Free energy of a spin-1/2 Heisenberg cluster on a bipyramid over a 5-gon

Quantum spins a, b, c, d, e, f, g of size 1/2 have H = ΣJ S·S′ = a·b + a·c + a·d + a·e + a·f + b·g + c·g + d·g + e·g + f·g + 3 (b·c + b·f + c·d + d·e + e·f). With ħ and Boltzmann's constant 1, bound F = −T ln Z at T = 2.

Bounds are rounded outwards (lower ones down, upper ones up), and the gaps between them come from the printed numbers.

There are 2⁷ = 128 states. With X = S(S + 1) = 3/4, the means mₙ of Hⁿ over them are m₁ = 0, m₂ = ΣJ²XX′/3 = (10×(3/4)² + 5×9×(3/4)²)/3 = 165/16 and, with ten triangles, m₃ = (2/3)ΣΠ(JX) − ΣJ³XX′/6 = (2/3)(10×81/64) − (1305/16)/6 = −165/32. Exact integer traces give the next ones as 68145/256, −43005/256, 36258885/4096, −39913335/8192.

Adding angular momenta, a·(b + c + d + e + f) ≥ −7/4, 3 c·(b + d) ≥ −3, 3 f·(b + e) ≥ −3, g·(b + c + d + e + f) ≥ −7/4 and 3 d·e ≥ −9/4, so H ≥ −47/4. Parallel spins give the ceiling 25/4.

Z/128 is the mean over the spectrum of φ(x) = exp(−(1/2)x), whose derivatives alternate in sign. A Gauss, Radau or Lobatto rule replaces the spectrum by a few weighted nodes with the same first K moments. It fixes none, one or both of those two ends as nodes, and the others are the roots of an orthogonal polynomial. By Hermite's remainder it overestimates Z if it has a node at −47/4, and otherwise underestimates it.
K = 2: Radau gives (165/2374) φ(−47/4) + 0.9305 φ(165/188) ≈ 24.745 + 0.600, so F ≥ −16.170.
   Radau gives (125/158) φ(−33/20) + (33/158) φ(25/4) ≈ 1.805 + 0.009, so F ≤ −10.895.
K = 3: Lobatto gives 0.0264603 φ(−47/4) + 0.8170 φ(−165/202) + (715/4568) φ(25/4) ≈ 9.421 + 1.229 + 0.007, so F ≥ −14.437.
   Gauss, from the roots of 16x² + 8x − 165, gives 0.4612 φ((−1 − √166)/4) + 0.5388 φ((−1 + √166)/4) ≈ 2.616 + 0.122, so F ≤ −11.718.
K = 4: Radau, from the roots of 15600x² − 15136x − 140745, gives 0.009188 φ(−47/4) + 0.55665 φ(−2.5575) + 0.4342 φ(3.528) ≈ 3.271 + 2.000 + 0.074, so F ≥ −13.057.
   Radau, from the roots of 816x² + 2848x − 4389, gives 0.27737 φ(−4.6475) + 0.6337 φ(1.157) + 0.08890 φ(25/4) ≈ 2.833 + 0.355 + 0.004, so F ≤ −12.025.
K = 5: Lobatto, from the roots of x² + 2.6193x − 6.0900, gives 0.0024897 φ(−47/4) + 0.32835 φ(−4.1034) + 0.58869 φ(1.484) + 0.080467 φ(25/4) ≈ 0.886 + 2.555 + 0.280 + 0.004, so F ≥ −12.335.
   Gauss, from the roots of 21472x³ − 2496x² − 555494x + 136455, gives 0.210533 φ(−5.14845) + 0.60305 φ(0.24595) + 0.1864 φ(5.019) ≈ 2.7624 + 0.5333 + 0.0152, so F ≤ −12.098.
K = 6: Radau, from the roots of x³ − 1.2557x² − 24.765x + 16.635, gives 0.0009881 φ(−47/4) + 0.2516 φ(−4.727) + 0.5958 φ(0.6612) + 0.1516 φ(5.322) ≈ 0.352 + 2.674 + 0.428 + 0.011, so F ≥ −12.190.
   Radau, from the roots of x³ + 4.580x² − 9.479x − 18.91, gives 0.1442 φ(−5.664) + 0.4024 φ(−1.364) + 0.3862 φ(2.448) + 0.06718 φ(25/4) ≈ 2.448 + 0.796 + 0.114 + 0.003, so F ≤ −12.128.

Twenty traces took <0.01 s. Gaps are relative to −T ln 128 − F, which is 2.43 at the last row's midpoint.
K | F ≥ | F ≤ | gap
6 | −12.190 | −12.128 | 2.6%
7 | −12.1389 | −12.1317 | 0.30%
8 | −12.1349 | −12.1331 | 0.074%
9 | −12.13342 | −12.13326 | 0.0066%
10 | −12.133334 | −12.133303 | 0.0013%
11 | −12.1333072 | −12.1333053 | 7.8×10⁻⁵%
For the lower bound at K = 6, the bond-by-bond floor −75/4 gives −12.389, and the floor −6.61 from a certified diagonalization gives −12.142.

The susceptibility has χT = tr M²e^(−H/T)/Z, with M = ΣSᶻ. The same rules bound that trace, on the spectrum weighted by M², and it is divided by the opposite bound on Z. The mean of M² over all states is ΣX/3 = 7/4, that of M²H is (2/9)ΣJXX′ = 25/8, and higher powers of H give 1455/64, 1325/16, 663615/1024, 5952655/2048. With K = 12:
T | F ≥ | F ≤ | χT ≥ | χT ≤
8 | −39.470 | −39.469 | 1.397 | 1.398
4 | −20.707 | −20.706 | 1.121 | 1.122
2 | −12.134 | −12.133 | 0.777 | 0.778
1 | −8.685 | −8.684 | 0.512 | 0.513
1/2 | −7.58 | −7.40 | 0.23 | 0.74